Temple and Lehmann bounds for a sum of two powers in the d wave

In the continuum in three dimensions, H = −∇² + V(r) (ħ = 1, mass ½), with V(r) = r^(3/2) + √r. Bound the lowest level E with ℓ = 2, using N-term polynomials in r times r³ e^(−1.75r) or in r² times r³ e^(−0.4r²) as reduced radial functions. Errors are relative to the kinetic energy.

Bounds are rounded outwards (lower ones down, upper ones up), and Temple's parameter ρ is rounded down. Errors and the gap come from the printed numbers.

Temple's bound, E ≥ ⟨H⟩ − σ²/(ρ − ⟨H⟩) with σ² = ⟨H²⟩ − ⟨H⟩², follows from (H − E)(H − ρ) ≥ 0. It needs a ρ above ⟨H⟩ and no higher than the rest of this sector's spectrum. Interval arithmetic shows V + 6/r² ≥ 25.181 + 0.15785469/sinh²(0.17r) − 23.302359 sech²(0.17r). That Pöschl–Teller potential, a constant plus α²s(s − 1)/sinh²(αr) − α²b(b + 1) sech²(αr) with α = 0.17, s = 2.89 and b = 27.9, adds −α²(b − s − 2n)² to that constant for n nodes. It therefore has its second level at 25.181 − (0.17·23.01)² ≈ 9.880, so take ρ = 9.8. For reference, node counting gives 7.14372347 < E < 7.14372349, with a kinetic energy near 2.65. The tables give the N-term Ritz upper bound, that state's variance and Temple bound, and Lehmann's lower bound. Brackets give errors from the middle of the node count's interval.

For u = r³ e^(−1.75r), Hu/u = 10.5/r − 3.0625 + √r + r^(3/2). ⟨1/r⟩ = 7/12 ≈ 0.583333, ⟨√r⟩ = 429√14 √π/2048 ≈ 1.38920 and ⟨r^(3/2)⟩ = 6435√14 √π/14336 ≈ 2.97687, so ⟨H⟩ ≈ 7.42857. The square is 110.25/r² − 64.3125/r + 21/√r + 9.37890625 + 14.875√r + r − 6.125r^(3/2) + 2r² + r³, so ⟨H²⟩ ≈ 45.019 − 37.516 + 15.709 + 9.379 + 20.664 + 2.000 − 18.233 + 9.143 + 11.755 ≈ 57.920 and σ² ≈ 2.736. Temple subtracts 2.736/2.371 ≈ 1.154.
With u normalized and ru added, the matrices of 1, H and H² are S ≈ [[1, 2], [2, 4.57143]], H ≈ [[7.42857, 14.5814], [14.5814, 34.8526]] and G ≈ [[57.9198, 107.769], [107.769, 274.223]]. From the unrounded entries, Ritz's equation is λ² − 18.3507λ + 81.0030 ≈ 0. Lehmann's bound, the best Temple bound in the span, is the root below ρ of det(G − ρH − λ(H − ρS)), here λ² − 28.1203λ + 145.365 ≈ 0.
N | Ritz | its σ² | its Temple bound | Lehmann
1 | 7.43 (11%) | 2.74 | 6.27 (33%) | 6.27 (33%)
2 | 7.391 (9.3%) | 1.883 | 6.60 (21%) | 6.82 (12%)
3 | 7.1732 (1.1%) | 0.308 | 7.055 (3.3%) | 7.090 (2.0%)
4 | 7.163 (0.73%) | 0.379 | 7.01 (5.0%) | 7.090 (2.0%)
6 | 7.14469 (0.036%) | 0.0224 | 7.1362 (0.28%) | 7.1395 (0.16%)
8 | 7.14409 (0.014%) | 0.00991 | 7.1403 (0.13%) | 7.1422 (0.057%)
At N = 8 (60 ms), the Ritz state's innermost 1% of probability carries 43% of σ², and its outermost 1% carries 40%.

For u = r³ e^(−0.4r²), Hu/u = 5.6 + √r + r^(3/2) − 0.64r². ⟨√r⟩ ≈ 1.40723652, ⟨r^(3/2)⟩ ≈ 2.94715703 and ⟨r²⟩ = 35/8 = 4.375, so ⟨H⟩ ≈ 7.15439355. The square is 31.36 + 11.2√r + r + 11.2r^(3/2) − 5.168r² − 1.28r^(5/2) + r³ − 1.28r^(7/2) + 0.4096r⁴, so ⟨H²⟩ ≈ 31.360000 + 15.761049 + 2.018506 + 33.008159 − 22.610000 − 8.443419 + 10.092530 − 20.040668 + 10.080000 ≈ 51.226157 and σ² ≈ 0.040810. Temple subtracts 0.040810/2.6456 ≈ 0.01543.
Adding r²u gives S ≈ [[1, 4.375], [4.375, 24.6094]], H ≈ [[7.15439, 31.0032], [31.0032, 188.945]] and G ≈ [[51.2262, 219.124], [219.124, 1483.4]]. From the unrounded entries, Ritz's equation is λ² − 17.13962λ + 71.42206 ≈ 0. Lehmann's is λ² − 18.26405λ + 79.42234 ≈ 0.
N | Ritz | its σ² | its Temple bound | Lehmann
1 | 7.1544 (0.40%) | 0.0408 | 7.1389 (0.18%) | 7.1389 (0.18%)
2 | 7.1487 (0.19%) | 0.0291 | 7.1377 (0.23%) | 7.1391 (0.17%)
3 | 7.14385 (0.0048%) | 0.00153 | 7.14327 (0.017%) | 7.14331 (0.016%)
4 | 7.143807 (0.0032%) | 0.00110 | 7.14339 (0.013%) | 7.14340 (0.012%)
6 | 7.1437315 (0.00030%) | 0.000170 | 7.143667 (0.0021%) | 7.143668 (0.0021%)
8 | 7.1437252 (0.000065%) | 0.0000481 | 7.143707 (0.00062%) | 7.143707 (0.00062%)
At N = 8 (80 ms), the Ritz state's innermost 1% of probability carries 51% of σ², and its outermost 1% carries 12%. The node count's ρ = 9.91 would take Lehmann's bound to 7.143708 (0.00058%).

With ρ = 9.8, the tables give at best 7.143707 ≤ E ≤ 7.1437252, a gap of 0.00069%.